Weighted clusters for the spin-1 bilinear-biquadratic model on a five-coordinated tetragonal net, J = (−0.8, −1, −0.4), b = 2

Spins 1 sit on an infinite five-coordinated tetragonal net. Its 3D cell has eight sites (A1 to A8), and A4(1,0,1) is A4 shifted by (1,0,1) cells. Each cell's 20 bonds form three symmetry classes:
class 1, J₁ = −0.8: A1–A4(1,0,1), A2–A6(0,0,−1), A3–A7(0,0,1), A5–A8(1,0,−1) (making dimers)
class 2, J₂ = −1: A1–A3, A1–A6(0,1,0), A2–A4(1,0,0), A2–A5, A3–A8(0,1,0), A4–A7, A5–A7(1,0,0), A6–A8 (making squares)
class 3, J₃ = −0.4: A1–A2, A1–A7, A2–A8, A3–A4, A3–A5(−1,1,0), A4–A6(−1,1,0), A5–A6, A7–A8 (making squares)
H = Σ J [Sᵢ·Sⱼ + b (Sᵢ·Sⱼ)²] counts each bond once, with b = 2 and ħ = 1. Bound the ground-state energy per site, e.

Bounds are rounded outwards (lower ones down, upper ones up), and a tiny safety margin can shift even round values. Unless stated otherwise, gaps and percentages come from the printed numbers.

Let c₁, c₂, c₃ be the means of ⟨S·S⟩ over each class and q₁, q₂, q₃ those of ⟨(S·S)²⟩ over each class. Then e = −0.4 c₁ − c₂ − 0.4 c₃ − 0.8 q₁ − 2q₂ − 0.8 q₃. One bond has S·S = −2, −1, 1 at total spin 0, 1, 2, with levels −4.8, −0.8, −2.4 in class 1; −6, −1, −3 in class 2; −2.4, −0.4, −1.2 in class 3. Term by term, e ≥ −(1/2) × 4.8 − 6 − 2.4 = −10.8000.

Any state bounds e from above. These repeat a unit along the given cell vectors, perhaps with commuting or disjoint gates on top, so that interval arithmetic can evaluate them on the infinite lattice.
optimized unit | repeated by | e ≤
eight unentangled spins | (1,0,0) (0,1,0) (0,0,1) | −7.2 + 10⁻⁶
two 8-site clusters | (1,0,0) (0,1,0) (0,0,2) | −7.4377
two 8-site clusters joined by four 3-site and two 2-site gates | (1,1,0) (1,−1,0) (0,0,1) | −7.4788

For Anderson's cluster bound, spread one cell's total couplings, −3.2 for c₁, −8 for c₂, −3.2 for c₃, −6.4 for q₁, −16 for q₂ and −6.4 for q₃, over the matching terms in a cluster, to make an operator W. Averaged over its symmetry copies, ⟨W⟩ = 8e in the ground state, so e ≥ λ/8 for its lowest eigenvalue λ. The weights can be tuned, and other terms added with weights that cancel over equivalent places, since neither changes that average. These are five of 36 clusters tried with tuned weights, each the best trade-off of bound and simplicity in its size range, except IV, picked as a weaker contrast:
I, A1 with four of its five neighbours: A1, A3, A6(0,1,0), A7, A4(1,0,1)
II, A1 with its five neighbours: A1, A3, A6(0,1,0), A7, A2, A4(1,0,1)
III, A1 with its five neighbours and two further sites: A1, A3, A6(0,1,0), A7, A2, A4(1,0,1), A8, A8(0,1,0)
IV, a square with four of its twelve neighbours: A1, A3, A4, A7, A8, A5(−1,1,0), A3(0,0,−1), A7(0,0,1)
V, a square with six of its twelve neighbours: A1, A3, A4, A7, A5(−1,0,0), A8(0,1,0), A2(−1,0,0), A6(0,1,0), A3(0,0,−1), A7(0,0,1)

The table has certified lower bounds on e, with the number of free weights in brackets. The gap is from a row's best bound to the best trial state's energy, relative to 2.6788, that state's depth below the infinite-temperature energy −4.8.
cluster | sites | bonds by class | equal weights | tuned weights | added pair terms | added four-site terms | gap | seconds
I | 5 | 1+2+1 | −8.0277 | −8.0277 (2) | none free | none free | 20% | <0.1
II | 6 | 1+2+2 | −7.9917 | −7.9917 (4) | none free | none free | 19% | <0.1
III | 8 | 1+4+4 | −8.1808 | −7.8771 (12) | −7.8226 (16) | −7.8225 (18) | 13% | 3
IV | 8 | 2+2+4 | −8.4869 | −8.4465 (2) | −8.4396 (4) | none free | 36% | 0.7
V | 10 | 2+8+2 | −8.0183 | −7.8464 (6) | −7.8383 (8) | not run | 13% | 28
On III, tuned weights close 43% of the gap from −8.1808, added pair terms 7.8% and added four-site terms 0.014%. The 6 sites of II beat the 8 of IV by 0.4479.

Number the sites of III from 1 to 8. Each row's terms share its weight evenly.
for | terms | equal weight | mean in a ground state of that W | tuned weight
c₁ | 1–6 | −3.2 | −1.083 | −3.2
c₂ | 1–2 | −2 | −0.353 | −3.7
c₂ | 1–3 | −2 | −0.353 | −3.5
c₂ | 2–8 | −2 | −0.928 | −0.5
c₂ | 3–8 | −2 | −0.928 | −0.3
c₃ | 1–4 | −0.8 | −0.114 | −1.1
c₃ | 1–5 | −0.8 | −0.114 | −1.2
c₃ | 4–7 | −0.8 | −0.980 | −0.4
c₃ | 5–7 | −0.8 | −0.980 | −0.5
q₁ | 1–6 | −6.4 | 3.071 | −6.4
q₂ | 1–2 | −4 | 2.212 | −7
q₂ | 1–3 | −4 | 2.212 | −6.8
q₂ | 2–8 | −4 | 2.861 | −1.2
q₂ | 3–8 | −4 | 2.861 | −1
q₃ | 1–4 | −1.6 | 1.950 | −2.8
q₃ | 1–5 | −1.6 | 1.950 | −2.9
q₃ | 4–7 | −1.6 | 2.905 | −0.3
q₃ | 5–7 | −1.6 | 2.905 | −0.4
Equal weights let q₂ be 2.212 on 1–3 but 2.861 on the equivalent 3–8. Tuning gives these two terms the weights −6.8 and −1.0, and both means become 2.488 in a mixture of the tuned W's lowest states. For total Sᶻ = 0, 1, 2, 3, 4, W's lowest levels are −63.0178, −63.0127, −63.0127, −61.7505, −61.7505, and no other sector goes below the least of them. With these rounded weights, interval Cholesky factorization proves W ≥ −63.0178, so e ≥ −7.8773. The table's −7.8771 comes from a separate certificate, with the weights tuned to seven decimals.

That optimum still tells apart operators that the lattice makes equivalent. Added terms equalize the sets (a), (b) and (c) in turn, each the best of up to four tried, using three of the four further free weights.
set | added terms | mean just before its turn | weight
(a) | (S·S)² on 1–7 | 1.804 | −1.57
(a) | (S·S)² on 4–5 | 2.292 | 1.57
(b) | S·S on 1–7 | −0.060 | −1
(b) | S·S on 4–5 | 0.152 | 1
(c) | (S·S)² on 1–8 | 1.959 | −0.65
(c) | (S·S)² on 2–3 | 2.150 | 0.65
The 18 earlier weights are now −3.2, −4.62, −3.8, 0, 0.42, −1.61, −1.63, 0.02, 0.02, −6.4, −7.94, −7.22, −0.63, −0.21, −3.49, −3.49, 0.29, 0.29. With this rounding, W ≥ −62.6487, so e ≥ −7.8311, a gain of 0.0462. With unrounded weights, the three steps bring 40.7%, 42.7% and 16.6% of the gain. The table's −7.8226 comes from a separate certificate, with all 16 free weights tuned to seven decimals.

The best lower bound is the table's entry for III with added four-site terms, whose certificate isn't printed. So −7.8225 ≤ e ≤ −7.4788, which is 0.2788 to 0.6225 below the unentangled state's −7.2. Diagonalizing 8 sites with periods (1,0,0) (0,1,0) (0,0,1) gives an uncertified −7.8319, which the lower bound rules out for the infinite lattice.
uncertified mean | optimum of cluster III | best trial state | difference × coefficient in e
c₁ | −0.4159 | −0.2738 | −0.0568
c₂ | −0.5041 | −0.4222 | −0.0819
c₃ | −0.2339 | 0.0000 | −0.0936
q₁ | 2.3996 | 2.1835 | 0.1729
q₂ | 2.4667 | 2.3795 | 0.1744
q₃ | 2.1668 | 1.8811 | 0.2286
The last column adds up to 0.3436, which differs from cluster III's gap of 0.3437 owing to rounding.

Retuning cluster III, without added terms, at other values of b gives these bounds, beside some of its uncertified means:
b | e ≥ | q₁ | q₂ | q₃
0.5 | −2.7001 | 1.00 | 1.00 | 1.00
1 | −3.6001 | 1.78 | 1.78 | 1.78
1.5 | −5.7113 | 2.49 | 2.42 | 2.21
2.5 | −10.0613 | 2.53 | 2.52 | 2.11
3 | −12.2539 | 2.52 | 2.55 | 2.08
4 | −16.6514 | 2.51 | 2.58 | 2.06
Used as a trial state at another b, the original ground state has energy e + (−0.4 q₁ − q₂ − 0.4 q₃)(b − 2), which can't be below that row's bound. Since e ≤ −7.4788, b = 4 gives 0.4 q₁ + q₂ + 0.4 q₃ ≤ (−16.6514 + 7.4788)/(−2) ≤ 4.587 and b = 1 gives 0.4 q₁ + q₂ + 0.4 q₃ ≥ (−3.6001 + 7.4788)/1 ≥ 3.878.